Stark shift of thionitrous acid at 20 kV/cm

Treat thionitrous acid (SMILES O=NS), with the dihedral O–N–S–H near 0°, as a rigid rotor with principal axes a, b and c, ignoring nuclear spin and any torsion or inversion (whose tunnelling can average away a component of a real dipole). Its calculated dipole (B3LYP/def2-TZVPPD) is 0.61 D along the a axis and 0.83 D along the b axis. With no angular momentum about the field, a state is a function of the field's direction n = (x, y, z) in the frame (a, b, c). In GHz, with its rounded rotational constants, a coupling of 0.5034 per D·kV/cm and L = −i n×∇ on the unit sphere,

H = 69.1 L_x² + 6.22 L_y² + 5.71 L_z² − 6.14x − 8.36y.

Bound its lowest eigenvalue E, and how well 20 kV/cm orients the dipole. All claims are about this model, not about experiment.

Bounds, including derived ones and any figure marked "at least", are rounded outwards (lower ones down, upper ones up), and the field term's minimum is rounded down. Gaps and percentages come from the printed bounds.

The field term alone gives E ≥ −10.3726. To use the kinetic energy, take Barta's bound E ≥ min Hψ/ψ with ψ = exp(k·n). The linear part of this local energy is (11.93k_x − 6.14)x + (74.81k_y − 8.36)y, when k_z = 0, and the rest is −69.1(n×k)_x² − 6.22(n×k)_y² − 5.71(n×k)_z². Cancelling the linear part, with k ≈ (0.515, 0.112, 0), proves E ≥ −2.52. The better choice k = (0.4, 0.106, 0) has

Hψ/ψ ≈ −1.368x − 0.4301y − 0.0642x² + 0.4842xy − 0.9136y² − 1.7716z².

Add 1.772(x² + y² + z² − 1), which is zero, and complete the squares:

1.708(x + 0.1418y − 0.4005)² + 0.8241(y − 0.1433)² + 0.0003924z² − 2.0629.

Done in exact fractions, this gives E ≥ −2.063.

From above, k = (0.48, 0.11, 0) has |⟨n⟩| = coth 2|k| − 1/(2|k|) = 0.3088535, with |k| = 0.4924429, and energy (0.3088535/0.4924429)(5.965·0.48² + 37.405·0.11² − 6.14·0.48 − 8.36·0.11). Hence E ≤ −1.2793.

For a convergent ladder, keep the spherical harmonics up to J, and within the rest replace the field term by its minimum, about −10.3726. That lowers H and leaves only shell J + 1 coupled; higher shells lie above 5.71(J + 2)(J + 3) − 10.3726. At J = 0 the coupled levels solve E = −6.14²/[3(1.56 − E)] − 8.36²/[3(64.44 − E)], the rest of shell 1 lies at 64.95, and the bound is the least of all these.

J | lower | Ritz (upper) | gap/|E| | time
0 | −3.1 | 0 | 241% | 9 ms
1 | −1.293 | −1.259 | 2.6% | 10 ms
2 | −1.28583 | −1.28572 | 0.0086% | 5 ms
3 | −1.2858153 | −1.2858151 | 1.6×10⁻⁵% | 7 ms

So the exponentials miss E by 60% from below and 0.51% from above, and the ladder passes them at J = 1 and J = 2. Second-order perturbation theory, −(6.14²/11.93 + 8.36²/74.81)/3 = −1.3648, is too low by at least 0.078. Harmonic libration about the field, with quanta 10.88 and 31.25, gives half their sum less 10.3726, or 10.692, too high by at least 11. Taken alone, the dipole along a gives [−0.99347, −0.99346] and the dipole along b gives [−0.31087, −0.31086]; their sum is too low by at least 0.018.

E is concave in the field, and its slope against the relative field is −√(6.14² + 8.36²)⟨cos⟩, for the angle between dipole and field. At 19.8 and 20.2 kV/cm it is at least −1.26158 and −1.31026, against at most −1.28581 midway. So (−1.26158 + 1.28581)/0.01 ≤ √(6.14² + 8.36²)⟨cos⟩ ≤ (−1.28581 + 1.31026)/0.01, and for thionitrous acid ⟨cos⟩ lies in [0.2335, 0.2358]. The last Ritz state has ⟨n⟩ = (0.301, 0.07, 0), uncertified, for a dipole along (0.592, 0.806, 0). The next eigenvalue of this H, 11.93 above E without a field, lies in [12.31617, 12.31619] by the last row's matrices, which is 13.6019 to 13.6021 above it.

Gaps and ratios use the printed bounds unless stated. Intermediate decimals and uncertified values are each rounded from full precision, but the libration estimate uses the printed ones. The comparisons with E use the table's best bounds, which are tighter than the worked exponentials'.